Ground-state bootstrap of a double well coupled to two harmonic modes

On the whole of ℝ³, with ħ = 1, H = 0.5p_x² + p_y² + 0.5p_z² + V and
  V = 0.5(x² − 1)² + 0.25x + (y − x)² + (z − x/2)².
Bound the ground energy E₀ on both sides.

Bounds, including derived ones, are rounded outwards (lower ones down, upper ones up). Widths, growth factors and percentages come from the printed numbers, and keep two significant digits.

Expanded, V = 0.5x⁴ + 0.25x² − 2xy − xz + y² + z² + 0.25x + 0.5. The partial derivatives of V are
  V_x = 2x³ + 0.5x − 2y − z + 0.25
  V_y = −2x + 2y
  V_z = −x + 2z
Stationarity, ⟨[H, O]⟩ = 0, gives
  O = xp_x: ⟨p_x²⟩ = 2⟨x⁴⟩ + 0.5⟨x²⟩ − 2⟨xy⟩ − ⟨xz⟩ + 0.25⟨x⟩
  O = yp_y: ⟨p_y²⟩ = −⟨xy⟩ + ⟨y²⟩
  O = zp_z: ⟨p_z²⟩ = −⟨xz⟩ + 2⟨z²⟩
  O = p_x: 2⟨x³⟩ + 0.5⟨x⟩ − 2⟨y⟩ − ⟨z⟩ + 0.25 = 0
  O = p_y: −2⟨x⟩ + 2⟨y⟩ = 0
So E₀ = ⟨ε⟩, with ε = 1.5x⁴ + 0.5x² − 4xy − 2xz + 2y² + 2z² + 0.375x + 0.5.

Every state has ⟨O†O⟩ ≥ 0, and the ground state also has ⟨O†[H, O]⟩ ≥ 0, as O cannot lower its energy. For O = ∂_x + W, with a polynomial W, these are ⟨P⟩ ≥ 0 and ⟨N⟩ ≥ 0, where
  P = xV_x + W² − W_x, N = ½V_xx − 2WV_x + 0.5W_x² + W_y² + 0.5W_z², and likewise in the other variables, with their own ⟨p²⟩ from above as the first term of P.

From below:
  O = ∂_x + 0.27 + 1.2x − 0.68y − 0.44z − 0.24x²: P₁ = 2.0576x⁴ − 0.576x³ + 0.3264x²y + 0.2112x²z + 1.8104x² − 3.632xy − 2.056xz + 0.4624y² + 0.5984yz + 0.1936z² + 1.378x − 0.3672y − 0.2376z − 1.1271
  O = ∂_y + 0.11 − 0.69x + 0.85y − 0.1z − 0.1x²: P₂ = 0.01x⁴ + 0.138x³ − 0.17x²y + 0.02x²z + 0.4541x² − 2.173xy + 0.138xz + 1.7225y² − 0.17yz + 0.01z² − 0.1518x + 0.187y − 0.022z − 0.8379
  O = ∂_z + 0.11 − 0.45x − 0.1y + 1.3z − 0.09x²: P₃ = 0.0081x⁴ + 0.081x³ + 0.018x²y − 0.234x²z + 0.1827x² + 0.09xy − 2.17xz + 0.01y² − 0.26yz + 3.69z² − 0.099x − 0.022y + 0.286z − 1.2879
  ε − 0.5P₁ − P₂ − 0.5P₃ = 0.45715x⁴ + 0.1095x³ − 0.0022x²y − 0.0086x²z − 0.95065x² − 0.056xy − 0.025xz + 0.0413y² + 0.0008yz + 0.0482z² − 0.1127x + 0.0076y − 0.0022z + 2.5454
This equals 2 + vᵀGv, where the positive pivots of G's Gaussian elimination show that it is a sum of squares:
  v = (z, y, x², x, 1), G = [0.0482, 0.0004, −0.0043, −0.0125, −0.0011; 0.0004, 0.0413, −0.0011, −0.028, 0.0038; −0.0043, −0.0011, 0.45715, 0.05475, −0.49; −0.0125, −0.028, 0.05475, 0.02935, −0.05635; −0.0011, 0.0038, −0.49, −0.05635, 0.5454], pivots ≈ 0.048, 0.041, 0.46, 0.0011, 0.013
Hence E₀ ≥ 2.

Give weight 1 to x and weight 2 to y, z and each momentum. Both conditions, for all O up to a total weight, and stationarity, for products of two such O, form a semidefinite program in the moments. Its least and greatest ⟨H⟩ bound E₀, and its duals are checked exactly. The width between the bounds is relative to the zero-point energy, E₀ − min V ≈ 2.69.

constraints | free moments | lower | upper | width | seconds
⟨V⟩ with position moments only | 13 | −0.2574 | none | — | 0.009
weight 2, without ⟨O†[H, O]⟩ ≥ 0 | 9 | 2.06 | none | — | 0.02
weight 2 (8 operators) | 10 | 2.06 | 2.72 | 0.25 | 0.03
weight 3 (14 operators) | 28 | 2.412 | 2.56 | 0.055 | 0.08
weight 4 (35 operators) | 60 | 2.434442 | 2.43459 | 5.5×10⁻⁵ | 0.8
weight 5 (56 operators) | 136 | 2.43446908 | 2.43446957 | 1.8×10⁻⁷ | 6

Trial states give E₀ ≤ 2.67 (Hartree product) and E₀ ≤ 2.43446935 (24 oscillator states a variable). The bootstrap's upper bound passes the first at weight 3.

With constraints left out at weight 4, each bound's distance from the opposite end of the best interval, [2.43446908, 2.43446935], grows by the factor in brackets:

restriction | lower | upper
momenta appear in no product | 2.404 (×1100) | 2.71 (×2300)
no product of two momenta | 2.43350 (×35) | 2.451 (×140)
no O above weight 2 mixes variables | 2.4308 (×130) | 2.505 (×580)
⟨O†[H, O]⟩ ≥ 0 only to weight 3, stationarity kept | 2.420 (×530) | 2.56 (×1000)
⟨O†O⟩ only to weight 3 | 2.43415 (×12) | 2.4430 (×71)

The same constraints bound other means. The further columns are uncertified.

mean of | certified at weight 4 | a loose optimum at weight 2, without ⟨O†[H, O]⟩ ≥ 0 | Hartree product state
x | [−0.42004, −0.41961] | −0.057 | −0.70
y | [−0.42004, −0.41961] | −0.057 | −0.70
z | [−0.21002, −0.20980] | −0.028 | −0.35
x² | [0.65882, 0.65929] | 1.07 | 0.74
y² | [0.96623, 0.96670] | 1.33 | 0.99
z² | [0.46032, 0.46044] | 0.54 | 0.48
xy | [0.51266, 0.51314] | 0.89 | 0.49
yz | [0.22229, 0.22253] | 0.40 | 0.25
xz | [0.23931, 0.23955] | 0.42 | 0.25

The covariance of x and y is in [0.33622, 0.33707], so they are correlated. A Gaussian with variances 0.23, 0.5 and 0.35, centred at (−0.7, −0.7, −0.35), gives E₀ ≤ 2.681, above the best upper bound by 9.2% of the zero-point energy. The harmonic approximation min V + ½Σω, with min V ≈ −0.257 and ω ≈ 1.25, 1.63, 2.99, gives 2.678, which is provably too high.